Delsarte–Yudin and Cohn–Woo three-point bounds for 20 particles on the sphere S³ with the Yukawa repulsion exp(−1.5r)/r

N = 20 classical particles lie on the unit sphere in ℝ⁴, and r is the chord between two. The energy E sums exp(−1.5r)/r over all 190 pairs, and E₀ is its minimum.

Bounds are rounded outwards (lower ones down, upper ones up). The percentages that pairs and triples leave or close come from the printed bounds.

Write exp(−1.5r)/r as f(t), with t = x·y = 1 − r²/2. The zonal polynomials of S³ are P₁ = t, P₂ = (4t² − 1)/3, P₃ = 2t³ − t, P₄ = (16t⁴ − 12t² + 1)/5, P₅ = (16t⁵ − 16t³ + 3t)/3, … By the addition theorem, each structure factor S_k = 1 + (1/10) Σ_pairs P_k(t) is a sum of squares. For h = Σ c_k P_k,
E = 200 c₀ − 10 h(1) + Σ_pairs (f − h) + 10 Σ_(k≥1) c_k S_k,
so E₀ ≥ 200 c₀ − 10 h(1) if h ≤ f and c₁, c₂, … ≥ 0.

Where should h touch f? The uniform moments are ⟨t^j⟩ = 0, 1/4, 0, 1/8, 0, … If S₁ to S_m vanished, a particle's 19 partners would have Σ t^j = 20⟨t^j⟩ − 1 = −1, 4, −1, 3/2, −1, … up to j = m. Rule m, the Gauss or Radau quadrature for these sums, puts w partners at each root t of a polynomial. As f's derivatives are nonnegative, its Hermite interpolant there is an h ≤ f. Each has c_k ≥ 0, and proves E₀ ≥ 10 Σ w f. The last column is the rule's own 1 + Σ w P_(m+1)(t), which no real configuration can make negative. All entries are calculated from the unrounded t and w.
m | polynomial | t (w) | f(t) | lower bound | S_(m+1)
1 | 19t + 1 | −1/19 (19) | 0.07819 | 14.85 | −5.3
2 | (t + 1)(6t − 1) | −1 (3.57), 1/6 (15.43) | 0.02489, 0.1117 | 18.12 | −5.0
3 | 5t² + t − 1 | −0.558 (8.52), 0.358 (10.48) | 0.04010, 0.1614 | 20.328 | −1.6
4 | (t + 1)(6t² − 1) | −1 (1), −0.408 (9), 0.408 (9) | 0.02489, 0.04807, 0.1798 | 20.7545 | 0
The rule for m = 5 is the same. Rule 4 has S₆ = 4.8, S₇ = 0, S₈ = 0.25, S₉ = 0, S₁₀ = 2.2, and nothing negative up to k = 18, so by duality those degrees add nothing.

For an explicit h of degree 4, round the nodes to −1, −0.4, −0.4, 0.4, 0.4 (doubled where h is tangent). Calculated unrounded and shown to 6 decimals, f's divided differences are
order 0: 0.024894, 0.048568, 0.048568, 0.176519, 0.176519
order 1: 0.039457, 0.060883, 0.159938, 0.388807
order 2: 0.035709, 0.123819, 0.286086
order 3: 0.062935, 0.202834
order 4: 0.099927
h = 0.024894 + 0.039457(t + 1) + 0.035709(t + 1)(t + 0.4) + 0.062935(t + 1)(t + 0.4)² + 0.099927(t + 1)(t + 0.4)²(t − 0.4)
= 0.082309 + 0.127485t + 0.172976t² + 0.202834t³ + 0.099927t⁴
= 0.138044 + 0.228902 P₁ + 0.185941 P₂ + 0.101417 P₃ + 0.031227 P₄.
Here f − h = (t + 1)(t + 0.4)²(t − 0.4)² f⁽⁵⁾(ξ)/120 ≥ 0, h(1) = 0.685531 and E₀ ≥ 20.753.

Could real particles follow rule 4? Call its shells A, B, C. The polynomials ℓ_a = Σ ℓ_ak P_k that are 1 on shell a and 0 on the others are 0.1 + 0.9 P₂, 0.3275 − 1.2247 P₁ − 1.5523 P₂, 0.5725 + 1.2247 P₁ + 0.6523 P₂. Sums of their products would be uniform averages, so a pair in shell c, at t, would carry 20 Σ ℓ_ak ℓ_bk P_k(t)/n_k − ℓ_a(1)δ_bc − ℓ_b(1)δ_ac triangles with the other sides a and b, where n_k = 1, 4, 9 counts harmonics. The table uses the unrounded t and ℓ, and takes each triangle on one of its sides.
ab on c | Gram determinant | count
AA on A | −4 | 0
AB on A | −1.983 | 0
AC on A | −0.35 | 0
BB on A | −0.667 | 0
BC on A | 0 | 9
CC on A | −0.667 | 0
BB on B | 0.364 | 3.388
BC on B | 0.636 | 4.612
CC on B | 0.364 | 3.388
CC on C | 0.636 | 4.612
The counts aren't all integers.

For three distinct particles x, y, z let u = x·y, v = x·z, p = y·z − uv and q = (1 − u²)(1 − v²). The zonal polynomials of the azimuths about x become Q₀ = 1, Q₁ = p, Q₂ = (3p² − q)/2, Q₃ = (5p³ − 3pq)/2, Q₄ = (35p⁴ − 30p²q + 3q²)/8, Q₅ = (63p⁵ − 70p³q + 15pq²)/8, … Averaged over triples, M_k[i, j] = 18⟨u^i v^j Q_k⟩ + ⟨u^(i+j) (1 − u²)^k⟩ is positive semidefinite, by the same addition theorem, and the Gram determinant requires q ≥ p². A semidefinite program adds this up to total degree D, and interval arithmetic verifies its bound.
D | moments | nearest shells t (w) with w > 0.06, uncertified | lower bound | seconds
8 | 40 | −1 (1), −0.41 (9), 0.41 (9) | no gain | 0.6
10 | 66 | −1 (1), −0.41 (9), 0.41 (9) | no gain | 1.2
12 | 101 | −1 (1), −0.41 (9), 0.41 (9) | no gain | 2.8
14 | 146 | −1 (1), −0.41 (9), 0.41 (9) | no gain | 8.5

The best of 1000 numerical descents has, numerically, 2 kinds of site (12 + 8). Its pairs lie at t = −1 (×10), −0.442 (×48), −0.415 (×24), −1/3 (×12), −0.171 (×6), 0.171 (×6), 1/3 (×12), 0.415 (×24), 0.442 (×48), where f = 0.02489, 0.04612, 0.04769, 0.05287, 0.06583, 0.1125, 0.1532, 0.1823, 0.1940 (at the unrounded t). Its verified energy gives 20.7545 ≤ E₀ ≤ 20.8365. Random positions average 35.23, so the correlation energy (the amount that the upper bound saves) is 14.39. Pairs alone leave 0.57% of the correlation energy. Triples close 0% of that at D = 8, 0% at D = 10, 0% at D = 12 and 0% at D = 14, leaving 0.57%.